Quantum free energy of a double well coupled linearly to an oscillator at T = 1/2

With ħ and Boltzmann's constant 1, H = (p_x² + p_y²)/2 + V on the whole plane, and V = −(1/2)x² + 2(−x + y)² + x⁴. Bound F = −T ln Z, where Z = tr e^(−H/T).

Bounds are rounded outwards (lower ones down, upper ones up), and the gaps between them come from the printed numbers, unless stated otherwise.

Expanded, V = x⁴ + (3/2)x² − 4xy + 2y².

Take a Gaussian state centred at 0 with covariances [3/10, 1/5; 1/5, 9/20] in position and [13/10, −2/5; −2/5, 1] in momentum. By Wick, ⟨x⁴⟩ = 27/100, ⟨x²⟩ = 3/10, ⟨xy⟩ = 1/5 and ⟨y²⟩ = 9/20, so ⟨H⟩ = 23/20 + 27/100 + 9/20 − 4/5 + 9/10 = 197/100. The covariances' product has eigenvalues (n + ½)² = (34 − √73)/100, (34 + √73)/100, and those Bose occupations give the entropy S = Σ[(n + 1)ln(n + 1) − n ln n] ≈ 0.4789. Any state has ⟨H⟩ − TS ≥ F (Gibbs–Bogoliubov), so F ≤ 1.7306.

Oscillator states |n,m⟩ of frequencies 5/2 and 2 have ⟨H⟩ = (6/25)n² + (209/100)n + 2m + 409/200, whose lowest values are 2.045, 4.045, 4.375, 6.045, 6.375, 7.185. By Peierls's inequality their Boltzmann factors sum to at most Z, so all those with n, m ≤ 17 together give F ≤ 2.0311.

From below, V = (37/14)x² − 4xy + 2y² − 16/49 + P with P = (x² − 4/7)² ≥ 0. Dropping P lowers every level, and leaves a harmonic well with floor −16/49, Hessian [37/7, −4; −4, 4] and ω² = (65 − √3217)/14, (65 + √3217)/14. The floor plus Σ T ln(2 sinh(ω/2T)), about −0.32653 + 0.26367 + 1.47292, gives F ≥ 1.4100.

Golden–Thompson, tr e^(A+B) ≤ tr e^A e^B, puts F above its classical value: Z ≤ (T/2π) ∫e^(−V/T). The first factor is 0.0795775, and interval arithmetic puts the integral at most 1.78426, so F ≥ 0.9760.

Jensen's inequality for paths about their centroid (Feynman–Hibbs) smears V with variance 1/(12T) = 1/6 into x⁴ + (5/2)x² − 4xy + 2y² + 2/3. The same formula then bounds Z from below, with an integral of at least 0.28885, so F ≤ 1.8865.

Another split, picked for its gap in a larger basis, is V = (11/2)x² − 4xy + 2y² − 4 + P with P = (x² − 2)². Now keep P, and let Π project on the harmonic well's states of few quanta. The levels of ΠHΠ bound F from above. Replacing P by the smaller PΠ(ΠPΠ)⁻¹ΠP (Bazley–Fox) bounds it from below, and changes only finitely many harmonic levels, so the rest sum exactly. Gaps are relative to the estimated mean energy above V's minimum, Δ ≈ 2.00.
quanta | states | F ≥ | F ≤ | gap/Δ | time
1 | 3 | 1.165 | 1.862 | 35% | <0.01 s
2 | 6 | 1.641 | 1.730 | 4.5% | <0.01 s
4 | 15 | 1.7011 | 1.7034 | 0.12% | <0.01 s
6 | 28 | 1.70165 | 1.70202 | 0.019% | <0.01 s
8 | 45 | 1.701700 | 1.701729 | 0.0015% | <0.01 s
12 | 91 | 1.7017046 | 1.7017052 | 3.0×10⁻⁵% | 0.03 s
With 15 states the first levels lie in [1.7798, 1.7809], [2.725, 2.731], [3.87, 3.89], [4.73, 4.78], [5.04, 5.42], [5.93, 6.00]. With the first split, 45 states would leave an unrounded gap of 0.11% of Δ. That split's harmonic bound beats the first row's lower bound.

These are the bounds on F over a range of temperatures, with each simple method's parameters chosen anew.
T | harmonic: F ≥ | classical: F ≥ | 91 states | Gaussian: F ≤ | Peierls: F ≤ | Hibbs: F ≤
1 | 0.882 | 0.829 | [1.290, 1.291] | 1.352 | 1.802 | 1.330
1/2 | 1.410 | 0.976 | [1.701, 1.702] | 1.731 | 2.032 | 1.887
1/4 | 1.536 | 0.755 | [1.774, 1.775] | 1.795 | 2.043 | 2.520
1/8 | 1.555 | 0.499 | [1.779, 1.780] | 1.800 | 2.043 | 4.396